Lowest level of a polyomino of 19 squares with free and hard walls

· · A B C
D E F G H
I J K L ·
M N O P ·
Q R S · ·

In the union of these 19 unit squares, a particle has the energy ∫|∇ψ|² + ∮αψ², so that ∂ψ/∂n + αψ = 0 on the boundary. Here α = ∞ (hard, ψ = 0) along the top of ABC, the bottom of P and the bottom of H; and α = 0 (free, or Neumann) on every other wall. Bound the lowest eigenvalue λ, in the continuum. How does λ respond to a change of one wall?

Bounds are rounded outwards (lower ones down, upper ones up). Gaps come from the printed bounds.

Along a straight run of squares, the energy per unit probability is at least the lowest level of an interval with the same length and end coefficients.

direction | runs | length | α at the ends | level ≥
along x | ABC, QRS | 3 | 0, 0 | 0
along x | DEFGH | 5 | 0, 0 | 0
along x | IJKL, MNOP | 4 | 0, 0 | 0
along y | AFKOS | 5 | 0, ∞ | 0.098
along y | BGLP | 4 | ∞, ∞ | 0.616
along y | CH | 2 | ∞, ∞ | 2.467
along y | DIMQ, EJNR | 4 | 0, 0 | 0

No square's two runs are cheaper than D's, so slicing gives only λ ≥ 0.

From above, try a piecewise bilinear ψ with these corner values:

 ·  ·  0  0  0  0
19 17  9  4  1  0
19 17 12  6  0  0
20 18 12  6  3  ·
20 18 13  0  0  ·
20 18 12 10  ·  ·

Summed over A to S, ∫|∇ψ|² = (316 + 60 + 4 + 24 + 276 + 220 + 132 + 4 + 30 + 184 + 216 + 144 + 24 + 184 + 628 + 144 + 24 + 184 + 580)/6 = 563 and ∫ψ² = (532 + 84 + 4 + 11676 + 6942 + 2272 + 336 + 4 + 12336 + 7924 + 3024 + 576 + 13008 + 8464 + 2464 + 252 + 13008 + 8464 + 3016)/36 = 15731/6. So λ ≤ 3378/15731 ≤ 0.2148.

Hersch's method gives each shared edge its own number p, and adds p∫ψ² over that edge to the energy on one side and −p∫ψ² on the other, which changes nothing in total. Each square then separates into intervals with these Robin coefficients at their ends (α at walls), and λ is at least the lowest square's level. The table gives each interval's two coefficients and its ground state, with rounded constants and coordinates measured within the square, and adds up the exact levels, each rounded down.

square | x ends: ground state | y ends: ground state | level ≥
A | (0, 0.66): cos(0.733x) | (−1.13, ∞): sinh(0.633(1−y)) | 0.537 − 0.401 = 0.136
B | (−0.66, 0.65): cosh(0.664(1−x) + 2.3) | (−0.8, ∞): sin(0.759(1−y)) | −0.441 + 0.576 = 0.135
C | (−0.65, 0): cosh(0.905(1−x)) | (−0.66, ∞): sin(0.976(1−y)) | −0.819 + 0.953 = 0.134
D | (0, 0.19): cos(0.423x) | (−0.05, 0): cosh(0.225(1−y)) | 0.178 − 0.051 = 0.127
E | (−0.19, 0.58): cos(0.497x + 0.37) | (−0.11, 0): cosh(0.338(1−y)) | 0.247 − 0.115 = 0.132
F | (−0.58, 0.45): cosh(0.639(1−x) + 0.88) | (−0.2, 1.13): sin(0.730(1−y) + 0.57) | −0.409 + 0.532 = 0.123
G | (−0.45, 1.78): sin(0.603(1−x) + 0.33) | (−0.58, 0.8): sinh(0.477(1−y) + 0.69) | 0.363 − 0.228 = 0.135
H | (−1.78, 0): cosh(1.87(1−x)) | (∞, 0.66): sin(1.90y) | −3.487 + 3.626 = 0.139
I | (0, 0.16): cos(0.390x) | (−0.07, 0.05): cosh(0.154(1−y) + 0.34) | 0.151 − 0.024 = 0.127
J | (−0.16, 0.35): cos(0.355x + 0.42) | (−0.1, 0.11): sinh(0.0316(1−y) + 0.30) | 0.125 − 0.001 = 0.124
K | (−0.35, 0.48): sinh(0.191(1−x) + 0.42) | (−0.02, 0.2): cos(0.407y + 0.049) | −0.037 + 0.165 = 0.128
L | (−0.48, 0): cosh(0.753(1−x)) | (0.19, 0.58): cos(0.833y − 0.22) | −0.568 + 0.693 = 0.125
M | (0, 0.11): cos(0.326x) | (−0.04, 0.07): cos(0.164y + 0.24) | 0.106 + 0.026 = 0.132
N | (−0.11, 0.25): cos(0.328x + 0.32) | (−0.07, 0.1): cos(0.151y + 0.43) | 0.107 + 0.022 = 0.129
O | (−0.25, 1.23): sin(0.709(1−x) + 0.52) | (−0.35, 0.02): cosh(0.614(1−y) + 0.033) | 0.502 − 0.378 = 0.124
P | (−1.23, 0): cosh(1.39(1−x)) | (∞, −0.19): sin(1.44y) | −1.938 + 2.072 = 0.134
Q | (0, 0.09): cos(0.296x) | (0, 0.04): cos(0.199y) | 0.087 + 0.039 = 0.126
R | (−0.09, 0.17): cos(0.251x + 0.34) | (0, 0.07): cos(0.262y) | 0.063 + 0.068 = 0.131
S | (−0.17, 0): cosh(0.424(1−x)) | (0, 0.35): cos(0.559y) | −0.181 + 0.312 = 0.131

Hence λ ≥ 0.123, set by F. Subdividing tightens this. Each row below uses the optimal p on its grid for the lower bound, and Rayleigh–Ritz with piecewise biquadratic functions for the upper one. Graded parts grow as 1:3:5:… from both ends.

parts per side | numbers p | functions | lower | upper | gap/upper | time
1 | 28 | 84 | 0.129 | 0.185 | 30% | 10 ms
2 equal | 132 | 322 | 0.141 | 0.177 | 20% | 20 ms
4 graded | 568 | 1254 | 0.153 | 0.170 | 10% | 60 ms
8 graded | 2352 | 4942 | 0.1603 | 0.1672 | 4.1% | 0.3 s
16 graded | 9568 | 19614 | 0.1632 | 0.1661 | 1.7% | 1.4 s

With a single wall changed, the same two methods give these enclosures of λ, for seven of the ten walls.

wall | α | lower | upper
bottom of P | ∞ → 0 | 0.0840 | 0.0853
top of ABC | ∞ → 0 | 0.1256 | 0.1299
bottom of H | ∞ → 0 | 0.1521 | 0.1557
top of DE | 0 → ∞ | 0.2804 | 0.2866
left of DIMQ | 0 → ∞ | 0.606 | 0.621
left of A | 0 → ∞ | 0.1819 | 0.1884
bottom of QRS | 0 → ∞ | 0.3420 | 0.3442